An electron in a plane with charges 1 and −0.25 at a separation of 1: a lower bound from the local energy, built term by term

An electron moves in the xz plane around two fixed point charges on the z axis: A, of charge 1, at z = −0.5, and B, of charge −0.25, at z = 0.5. Its distances are a from A and b from B. E is the ground-state energy. In atomic units, without the constant Coulomb energy between A and B,
  H = −∇²/2 + V, with V = 1/(4b) − 1/a.
A large variational calculation gives E ≈ −1.73266 (computed), and the continuum starts at 0. The task is to prove a lower bound without a basis set.

Use the elliptic coordinates λ = a + b and μ = a − b, and let p = λ² − μ², so that λ ≥ 1, −1 ≤ μ ≤ 1 and V = 5μ/(2p) − 3λ/(2p). The lowest state is unique and has no nodes, so it is a function of λ and μ. With Δ = ∇²,
  |∇λ|² = 4(λ² − 1)/p, |∇μ|² = 4(1 − μ²)/p, ∇λ·∇μ = 0, Δλ = 4λ/p, Δμ = −4μ/p.

The local energy of φ = exp(−S) is
  W = Hφ/φ = V + ΔS/2 − |∇S|²/2.
For any state ψ of this form, integration by parts gives ⟨ψ|H − W|ψ⟩ = ∫|∇ψ − ψ∇φ/φ|²/2 ≥ 0, so E ≥ inf W (Barta's inequality). Here S must be finite inside the region. It may have cusps, but no kink across a line, which would add a delta function to W. W is concave in the coefficients of S, so optimizing them is a convex problem with one constraint for each configuration, and only a few constraints are active. Adding a multiple of f to S changes W at the rate Δf/2 − ∇S·∇f. It can raise the best bound by at most its coefficient times the sum of these rates, weighted by the active constraints' Lagrange multipliers. Limits are for ε → 0⁺. Where W diverges, the constraint is that its leading coefficient is not negative, and the rates are those of that coefficient. The rates use the printed coefficients. Multipliers and optimized values are only computed. The multipliers add up to 1, apart from those where W diverges, and negligible ones are left out. “Proved” means that W ≥ the bound, with its denominators cleared, was verified rigorously for all configurations by Bernstein subdivision. Proved bounds are rounded down, and the gaps and their percentages come from the bounds and E as printed.

Start with S = αλ + βμ, for which
  W = −2α²(λ² − 1)/p − 2β²(1 − μ²)/p + (4α − 3)λ/(2p) + (5 − 4β)μ/(2p).
With β = 1.04 and α = 0.97, E ≥ −1.882 is proved, which leaves a gap of 0.15 to the computed E.
At the optimum, the active constraints are:
  (1) λ = 1/ε + 1, μ = 1 (far away, on the axis, on the side of B): W → −2α², multiplier 0.58
  (2) λ = 1, μ = −0.79 (between A and B, 0.11 from A): W = −2β² + 20000α/3759 + 15800β/3759 − 34750/3759, multiplier 0.42
Constraint (2) lies on λ = 1, where
  W = −2β² + (4α − 3)/(2(1 − μ²)) + (5 − 4β)μ/(2(1 − μ²)).

Each new term comes from a scan of simple ones, with constants sized from the variational wave function. Every candidate in turn is added, with all the coefficients roughly optimized, and one is picked by how much of the gap it closes, with a penalty for a long Δf. The other candidates shown are sampled afterwards, favouring those that gain, but leaving out any that beat it or nearly tie. Pairs of the candidates shown are tried too, though some may be skipped. A pair is kept only if it looks clearly better than those tried that include the term picked and have no tiny coefficient. The search also tries dropping a term that it added earlier, or changing any constant in it. These tries are reported only when they are adopted.

Round 1. About 50 candidates are tried for a term γf, including these:
  f = ln(2 + λ), Δf = (4λ/(2 + λ) − 4(λ² − 1)/(2 + λ)²)/p.
  f = 1/(2 + μ), Δf = (4μ/(2 + μ)² + 8(1 − μ²)/(2 + μ)³)/p.
  f = ln(3 + λ + μ), Δf = 12/((3 + λ + μ)²(λ + μ)).
  f = 1/(1.3 + μ), Δf = (4μ/(1.3 + μ)² + 8(1 − μ²)/(1.3 + μ)³)/p.
  f = 1/λ², Δf = 8(2/λ² − 3/λ⁴)/p.
With all the coefficients optimized again:
  f | rates at (1), (2) | weighted sum | best γ | bound
  ln(2 + λ) | 0, 1.8 | 0.76 | 0.17 | −1.779
  1/(2 + μ) | 0, 2.2 | 0.92 | 0.024 | −1.864
  ln(3 + λ + μ) | 0, 1.5 | 0.63 | 0.17 | −1.801
  1/(1.3 + μ) | 0, 30 | 13 | 0.0010 | −1.871
  1/λ² | 0, −11 | −4.6 | −0.016 | −1.827
Keep ln(2 + λ), so that S = αλ + βμ + γ ln(2 + λ).
With γ = 0.18, β = 1.02 and α = 0.928, E ≥ −1.782 is proved, which leaves a gap of 0.049.
At the optimum, the active constraints are:
  (1) λ = 1.74, μ = −0.78 (0.48 from A): multiplier 0.75
  (2) λ = 1, μ = −0.79 (between A and B, 0.11 from A): multiplier 0.25

Round 2. About 40 candidates are tried for a term δf, including these:
  f = μ³, Δf = 12(2μ − 3μ³)/p.
  f = 1/λ, Δf = 4(1/λ − 2/λ³)/p.
  f = ln(2 + μ²), Δf = (8(1 − 2μ²)/(2 + μ²) + 16(μ⁴ − μ²)/(2 + μ²)²)/p.
  f = 1/λ².
  f = ln(6 − μ), Δf = (4μ/(6 − μ) − 4(1 − μ²)/(6 − μ)²)/p.
  f = ln(1.5 − μ), Δf = (4μ/(1.5 − μ) − 4(1 − μ²)/(1.5 − μ)²)/p.
With all the coefficients optimized again:
  f | rates at (1), (2) | weighted sum | best δ | bound
  μ³ | −1.5, −9.2 | −3.4 | −0.0066 | −1.761
  1/λ | 1.2, −5.3 | −0.43 | −0.0022 | −1.779
  ln(2 + μ²) | 0.14, 0.73 | 0.29 | 0.099 | −1.750
  1/λ² | 1.8, −11 | −1.4 | −0.00068 | −1.779
  ln(6 − μ) | −0.0047, −0.062 | −0.019 | −2.2 | −1.748
  ln(1.5 − μ) | −0.055, −0.44 | −0.15 | −0.28 | −1.739
Keep ln(1.5 − μ), so that S = αλ + βμ + γ ln(2 + λ) + δ ln(1.5 − μ).
With δ = −0.2819, γ = 0.17, β = 0.9117 and α = 0.9189, E ≥ −1.7389 is proved, which leaves a gap of 0.0062.
At the optimum, the active constraints are:
  (1) λ = 1.75, μ = −0.8 (0.48 from A): multiplier 0.77
  (2) λ = 1, μ = −0.8 (between A and B, 0.10 from A): multiplier 0.23
  (3) λ = 1 + ε, μ = 1 (at B): εW → α − β + γ/3 + 2δ + 1/2, multiplier 0.085

Round 3. About 40 candidates are tried for a term ηf, including these:
  f = ln(2 + μ²).
  f = μ², Δf = 8(1 − 2μ²)/p.
  f = λμ², Δf = 4λ(2 − 3μ²)/p.
  f = ln(λ), Δf = 4/(λ²p).
  f = ln(0.5 + μ²), Δf = (8(1 − 2μ²)/(0.5 + μ²) + 16(μ⁴ − μ²)/(0.5 + μ²)²)/p.
The rates are left out, because not all their weighted sums are reliable.
With all the coefficients optimized again:
  f | best η | bound
  ln(2 + μ²) | 0.017 | −1.7359
  μ² | 0.0021 | −1.7377
  λμ² | no gain (meaning under about 1% of what is left to gain)
  ln(λ) | 0.0061 | −1.7378
  ln(0.5 + μ²) | −0.00064 | −1.7386
Keep ln(2 + μ²), so that S = αλ + βμ + γ ln(2 + λ) + δ ln(1.5 − μ) + η ln(2 + μ²).
With η = 0.017, δ = −0.266, γ = 0.167, β = 0.9307 and α = 0.919, E ≥ −1.7361 is proved, which leaves a gap of 0.0034.
At the optimum, the active constraints are:
  (1) λ = 1.75, μ = −0.86 (0.45 from A): multiplier 0.71
  (2) λ = 1, μ = −0.86 (between A and B, 0.070 from A): multiplier 0.15
  (3) λ = 1, μ = 0.02 (between A and B, 0.49 from B): multiplier 0.11
  (4) λ = 1.7, μ = 0 (in the midplane): multiplier 0.03
  (5) λ = 1 + ε, μ = 1 (at B): εW → α − β + γ/3 + 2δ − 2η/3 + 1/2, multiplier 0.036

Round 4. About 35 candidates are tried for a term ζf, including these:
  f = λ/(0.5 + λ), Δf = (4λ/(0.5 + λ) + 4(2 − 3λ²)/(0.5 + λ)² + 8(λ³ − λ)/(0.5 + λ)³)/p.
  f = ln(1.3 + μ), Δf = (4(μ² − 1)/(1.3 + μ)² − 4μ/(1.3 + μ))/p.
  f = μ³.
  f = 1/λ².
  f = ln(3 + λ²), Δf = (8(2λ² − 1)/(3 + λ²) + 16(λ² − λ⁴)/(3 + λ²)²)/p.
  f = λμ, Δf = 0.
  f = μ/λ, Δf = −8μ/(λ³p).
With all the coefficients optimized again:
  f | rates at (1), (2), (3), (4), (5) | weighted sum | best ζ | bound
  λ/(0.5 + λ) | −0.35, 1.7, 0.44, −0.26, 0.22 | 0.055 | 0.018 | −1.7350
  ln(1.3 + μ) | −0.53, −4.7, −4.5, −1.6, −0.43 | −1.6 | −0.00019 | −1.7356
  μ³ | −0.54, −4.8, 0.23, 0, −3 | −1.2 | −0.00019 | −1.7357
  1/λ² | 1.9, −15, −4.0, 1.5, −2 | −1.4 | −0.00065 | −1.7352
  ln(3 + λ²) | −1.1, 3.8, 1.0, −0.77, 0.5 | −0.11 | −0.0091 | −1.7349
  λμ | 2.1, −4.1, −4.4, −2.6, 0 | 0.31 | no gain
  μ/λ | −0.95, 9.1, −4.5, −0.90, −2 | 0.097 | no gain
Keep ln(3 + λ²), so that S = αλ + βμ + γ ln(2 + λ) + δ ln(1.5 − μ) + η ln(2 + μ²) + ζ ln(3 + λ²).
With ζ = −0.009, η = 0.017, δ = −0.2666, γ = 0.1544, β = 0.9302 and α = 0.92784, E ≥ −1.735 is proved, which leaves a gap of 0.0023.

So far, S = 0.92784λ + 0.9302μ + 0.1544 ln(2 + λ) − 0.2666 ln(1.5 − μ) + 0.017 ln(2 + μ²) − 0.009 ln(3 + λ²)
gives E ≥ −1.735. The gap is 1.6% of the first one, and 0.14% of the binding energy. Optimized, all the terms give −1.7349, and leaving out one that was added earlier would give:
  without ln(2 + λ): −1.777
  without ln(1.5 − μ): −1.7490
  without ln(2 + μ²): −1.7378

The search went further. Those steps are left out, as each gained little or was not proved, but they did lead to a better bound. The best one proved is E ≥ −1.73466, which leaves a gap of 0.0020, and comes from
  S = 0.92776λ + 0.9203μ + 0.1543 ln(2 + λ) − 0.285 ln(1.5 − μ) + 0.012 ln(2 + μ²) − 0.009 ln(3 + λ²) − 0.006/(1.5 − μ).